Relaxation rate of a birth–death process with stimulated and spontaneous emission

A count n = 0, 1, 2, … rises by one at rate b(n) = 16n/(n + 4) + 2(n + 1) (saturating self-activation + stimulated and spontaneous emission) and falls by one at rate d(n) = 0.2n(n − 1)(n − 2) + 20n/(n² + 4) (three-body loss + substrate-inhibited removal). Bound the generator's gap Δ, with no cut-off on n.

Bounds are rounded outwards (lower ones down, upper ones up), and the constant B in Hardy's inequality is rounded up. Percentages come from the printed bounds.

For any observable f, the differences f(n+1) − f(n) decay under a tridiagonal matrix whose row n is −d(n), a(n) = b(n) + d(n+1), −b(n+1). Constants drop out, so its lowest level is Δ. A positive trial vector with successive ratios v(n) gives Chen's Barta-type bound Δ ≥ inf κ(n), κ = a(n) − d(n)/v(n−1) − b(n+1)v(n).
With v = 1, κ = (3n⁸ + 30n⁷ + 98n⁶ + 136n⁵ − 461n⁴ − 2726n³ − 7920n² − 5560n − 2400)/[5(n + 5)(n + 4)(n² + 2n + 5)(n² + 4)], and runs −1.2, −47/15, −2.71, −72/455, 3.76, 8.84, …. Its least value is at n = 1, and gives no bound.

From π(n+1)/π(n) = b(n)/d(n+1), the equilibrium π runs 0.079, 0.040, 0.057, 0.111, 0.188, 0.219, 0.170, 0.090, 0.034, 0.0094, 0.0020, …, with median 5 and peaks at 0 and 5. Hardy's inequality gives Δ ≥ 1/(4B), where B is the largest product of a tail's probability and the resistance Σ1/(πb) between it and the median. From the unrounded π, the largest on each side are 0.07943 × 12.23 for n ≤ 0 and 0.3048 × 0.2184 for n ≥ 6. So Δ ≥ 1/(4 × 0.972) ≥ 0.257.

To force κ ≥ x, take p(n) = b(n+1)v(n) from the pivots p(n) = a(n) − x − b(n)d(n)/p(n−1). Long values of b, d and a are shown to five digits, but used unrounded:
n | b | d | a | p at x = 1.04, rounded down | at 1.05, up
0 | 2 | 0 | 6 | 4.96 | 4.95
1 | 7.2 | 4 | 12.2 | 5.353 | 5.332
2 | 34/3 | 5 | 3344/195 | 5.522 | 5.472
3 | 104/7 | 378/65 | 828/35 | 6.97 | 6.818
4 | 18 | 8.8 | 970/29 | 9.682 | 9.166
5 | 188/9 | 448/29 | 431/9 | 13.51 | 11.64
6 | 23.6 | 27 | 68.242 | 20.03 | 12.45
7 | 288/11 | 2366/53 | 95.735 | 36.34 | 0.8056
8 | 86/3 | 5912/85 | 131.58 | – | −2344
As p(7) ≥ b(8), continue with v = 1. Then κ(8 + j) − 1.04 ≥ (15j⁸ + 1110j⁷ + 35744j⁶ + 654346j⁵ + 7446473j⁴ + 53902792j³ + 242036464j² + 614937056j + 674331520)/[25(j + 12)(j + 13)(j² + 16j + 68)(j² + 18j + 85)] ≥ 0, so Δ ≥ 1.04. The pivot −2344 shows that a finite block has a level at or below 1.05, so Δ ≤ 1.05.

The same two tests, with x optimized:
pivots kept | tail v | Δ ≥ | Δ ≤ | width over the best upper bound | seconds
2 | 1 | none | 2.91 | – | 0.4
3 | 1 | none | 1.75 | – | 0.4
5 | 1 | 0.359 | 1.16 | 77% | 0.4
7 | 1 | 1.028 | 1.059 | 3.0% | 0.4
9 | 1 | 1.04630 | 1.04738 | 0.10% | 0.4
10 | 1 | 1.04668 | 1.04685 | 0.016% | 0.4
12 | 1 | 1.04674 | 1.04675 | <0.001% | 0.4

So 1.04674 ≤ Δ ≤ 1.04675, a width of under 0.001% of the upper bound. Hardy reaches 25% of that bound. The test function n has ⟨b⟩/Var n ≈ 18.4/4.41, about 3.99 times that bound (uncertified).